Building the Kantorovich potential of six electrons on 9 sites of a honeycomb lattice

A finite lattice model has six electrons, at most two per site. Along two unit vectors at 60°, the sites are A (1,0), B (3,0), C (1,1), D (2,1), E (0,2), F (2,2), G (3,2), H (0,3), J (1,3):

  A   B
   C D
  E   F G
   H J

The softened Coulomb pair energy 300/√(r² + 9) is rounded to w = 95, 87, 83, 75, 71, 65 at squared distances r² = 1, 3, 4, 7, 9, 12. A pair on one site has w = 100. The mean occupations are ρ = A 0.4, B 0.6, C 1.8, D 1.6, E 0.4, F 0.6, G 0.2, H 0.2, J 0.2. A plan is a mixture of configurations (lists of occupied sites) with these means, and V is the least mean repulsion of any plan. No quantum state with these occupations has less.

The pair energies are
    A   B   C   D   E   F   G   H   J
A 100  83  95  87  87  75  65  75  71
B     100  87  95  75  87  83  71  75
C         100  95  95  87  75  87  83
D             100  87  95  87  83  87
E                 100  83  71  95  87
F                     100  95  87  95
G                         100  75  87
H                             100  95
J                                 100

Given any potential u on the sites, call a configuration's repulsion minus its sum of u its net energy. If c is the lowest of the 1554 net energies, averaging gives V ≥ c + Σ u_i ρ_i. Start from the Fermi–Amaldi potential, 5/6 of Σ_j w_ij ρ_j, rounded: u = A 435, B 442, C 468, D 472, E 442, F 450, G 407, H 422, J 425. The lowest is ABCDGH, with c = 1243 − 435 − 442 − 468 − 472 − 407 − 422 = −1403, so V ≥ −1403 + 2734.4 = 1331.4.

If every lowest configuration has at most k electrons in a set S, but ρ(S) > k, raising u on S by δ gains δ(ρ(S) − k), until a fuller configuration ties. Each step scans many sets for an S with a large gain. It lists the configurations that are lowest, then one that ties with them soonest and its present net energy.
1. S = BCD has ρ = 4 but gets 3 from ABCDGH. BCCDEG has 4 there, at 1302 − 442 − 468 − 468 − 472 − 442 − 407 = −1397, so δ = 6. Now u = (435, 448, 474, 478, 442, 450, 407, 422, 425), c = −1421, V ≥ 1337.4.
2. S = ACDEF has ρ = 4.8 but gets at most 4 from ABCDGH, BCCDEG, BCCDGH. BCCDEF has 5 there, at 1350 − 448 − 474 − 474 − 478 − 442 − 450 = −1416, so δ = 5. Now u = (440, 448, 479, 483, 447, 455, 407, 422, 425), c = −1441, V ≥ 1341.4.
3. S = ACDFHJ has ρ = 4.8 but gets at most 4 from BCCDEF, BCCDEG. BCCDDH has 5 there, at 1355 − 448 − 479 − 479 − 483 − 483 − 422 = −1439, so δ = 2. Now u = (442, 448, 481, 485, 447, 457, 407, 424, 427), c = −1449, V ≥ 1343.
4. S = AJ has ρ = 0.6 but gets none from BCCDDH, BCCDEF. ABCDFH has 1 there, at 1289 − 442 − 448 − 481 − 485 − 457 − 424 = −1448, so δ = 1. Now u = (443, 448, 481, 485, 447, 457, 407, 424, 428), c = −1449, V ≥ 1343.6.

The lowest configurations can now be mixed into ρ, and such a plan attains the bound:
probability | configuration | repulsion | sum of u
0.4 | BCCDEF | 1350 | 2799
0.2 | ACCDDF | 1383 | 2832
0.2 | ACDDGH | 1276 | 2725
0.2 | BCCDDJ | 1359 | 2808
Hence V = 0.4·1350 + 0.2·1383 + 0.2·1276 + 0.2·1359 = 1343.6, which is 296.12 below the mean field, ½Σ_ij w_ij ρ_i ρ_j = 1639.72. Relative to that 296.12, the gap was 4.1% initially, 2.1% after step 1, 0.74% after step 2 and 0.20% after step 3.